Three spinless fermions in a box with two barriers, in one dimension

Three spinless fermions (ħ = m = 1) move in the continuum between hard walls at x = ±3, in the potential v(x) = 2χ[−1.5, −0.5] + 0.5χ[0.75, 1.25], where χ is 1 on its interval and 0 elsewhere. They have the Gaussian repulsion w(r) = exp(−r²). E is the lowest level, and E′ the second level.

Bounds, including those on one-particle levels and Onsager's cost, are rounded outwards (lower ones down, upper ones up). Tabulated gaps come from the printed numbers.

The lowest one-particle levels are:
orbital | free wavenumber | energy to first order in v | certified at least
1 | (1/6)π | 0.137 + 0.555 | 0.416
2 | (1/3)π | 0.548 + 0.533 | 1.059
3 | (1/2)π | 1.234 + 0.125 | 1.338
4 | (2/3)π | 2.193 + 0.461 | 2.710
5 | (5/6)π | 3.427 + 0.422 | 3.956
Dropping w gives E ≥ 0.416 + 1.059 + 1.338 = 2.813.

Onsager: w is positive definite, so the three particles with countercharges 0.9, 0.9 and 0.9 at −2, 0.25 and 1.75 have energy ≥ 0, self-terms included. In place of their repulsion, v gains 0.9w(|x + 2|) + 0.9w(|x − 0.25|) + 0.9w(|x − 1.75|), at a cost of ½(3 + 0.9² + 0.9² + 0.9²)w(0) + 0.81w(1.5) + 0.81w(2.25) + 0.81w(3.75) ≤ 2.806. The new levels give E ≥ 1.352 + 1.850 + 2.175 − 2.806 = 2.571, worse than dropping w.

A preliminary trial state gives E ≤ 3.06. Bazley's inequality w ≥ P[P(w + c)⁻¹P]⁻¹P − c holds for any projection P and shift c > 0. If P keeps the orbital products with energy under the cutoff 3.06 + 3c, all others stay at or above 3.06, and a finite matrix gives the bound. Projected singly, the pairs in the orbitals (1,2,3), even or odd under exchange, would trade means for harmonic means:
pair | number | ⟨w⟩ | 1/⟨1/(w + 0.3)⟩ − 0.3
(1,2) odd | 1 | 0.198 − 0.117 ≈ 0.081 | 0.045
(1,3) odd | 1 | 0.263 − 0.148 ≈ 0.115 | 0.066
(2,3) odd | 1 | 0.307 − 0.251 ≈ 0.056 | 0.032
First order is about 2.813 + 0.081 + 0.115 + 0.056 ≈ 3.065. The cutoff 3.96 keeps one state and gives 2.973. The best trial state's main configurations in the first eight orbitals have these uncertified weights.
orbitals | energy | in that matrix's lowest state | in the best trial state
(1,2,3) | 0.416 + 1.059 + 1.338 = 2.813 | 1.0000 | 0.9942
(1,3,4) | 0.416 + 1.338 + 2.710 = 4.464 | left out | 0.0023
(2,3,4) | 1.059 + 1.338 + 2.710 = 5.107 | left out | 0.0020
(2,3,5) | 1.059 + 1.338 + 3.956 = 6.353 | left out | 0.0004
(1,2,5) | 0.416 + 1.059 + 3.956 = 5.431 | left out | 0.0002
all others | – | under 0.0005 | 0.0009

Rayleigh–Ritz gives upper bounds, and gaps are relative to w's effect, 0.238.
c | cutoff | states | lower | upper | gap | time
0.3 | 3.96 | 1 | 2.973 | 3.068 | 40% | 20 ms
0.7 | 5.16 | 4 | 3.019 | 3.058 | 16% | 30 ms
1.5 | 7.56 | 10 | 3.044 | 3.055 | 4.6% | 30 ms
3 | 12.06 | 30 | 3.0506 | 3.0517 | 0.46% | 30 ms
7 | 24.06 | 119 | 3.051309 | 3.051397 | 0.037% | 40 ms
15 | 48.06 | 404 | 3.051310 | 3.051397 | 0.037% | 90 ms
30 | 93.06 | 1217 | 3.051310 | 3.051397 | 0.037% | 0.75 s
So 3.051310 ≤ E ≤ 3.051397. Even without w, the enclosures of the orbital energies would leave a gap of 8.8×10⁻⁵. The trial state has ⟨Σw⟩ ≈ 0.221 and largest natural occupations 1.000, 1.000, 0.999, under 0.001.

The same method encloses the other states.
state | bound without w | main orbitals and weight | lower | upper | minus E
second level | 4.185 | (1,2,4), 91% | 4.59333 | 4.59344 | [1.541933, 1.542130]
third level | 4.464 | (1,3,4), 90% | 5.007994 | 5.008080 | [1.956597, 1.956770]

Other repulsions give:
w | E | E′ − E
0.1 exp(−r²) | [2.84022, 2.84031] | [1.39238, 1.39258]
0.25 exp(−r²) | [2.87713, 2.87723] | [1.42170, 1.42191]
0.5 exp(−r²) | [2.93706, 2.93715] | [1.46586, 1.46607]
1.5 exp(−r²) | [3.15881, 3.15890] | [1.60792, 1.60813]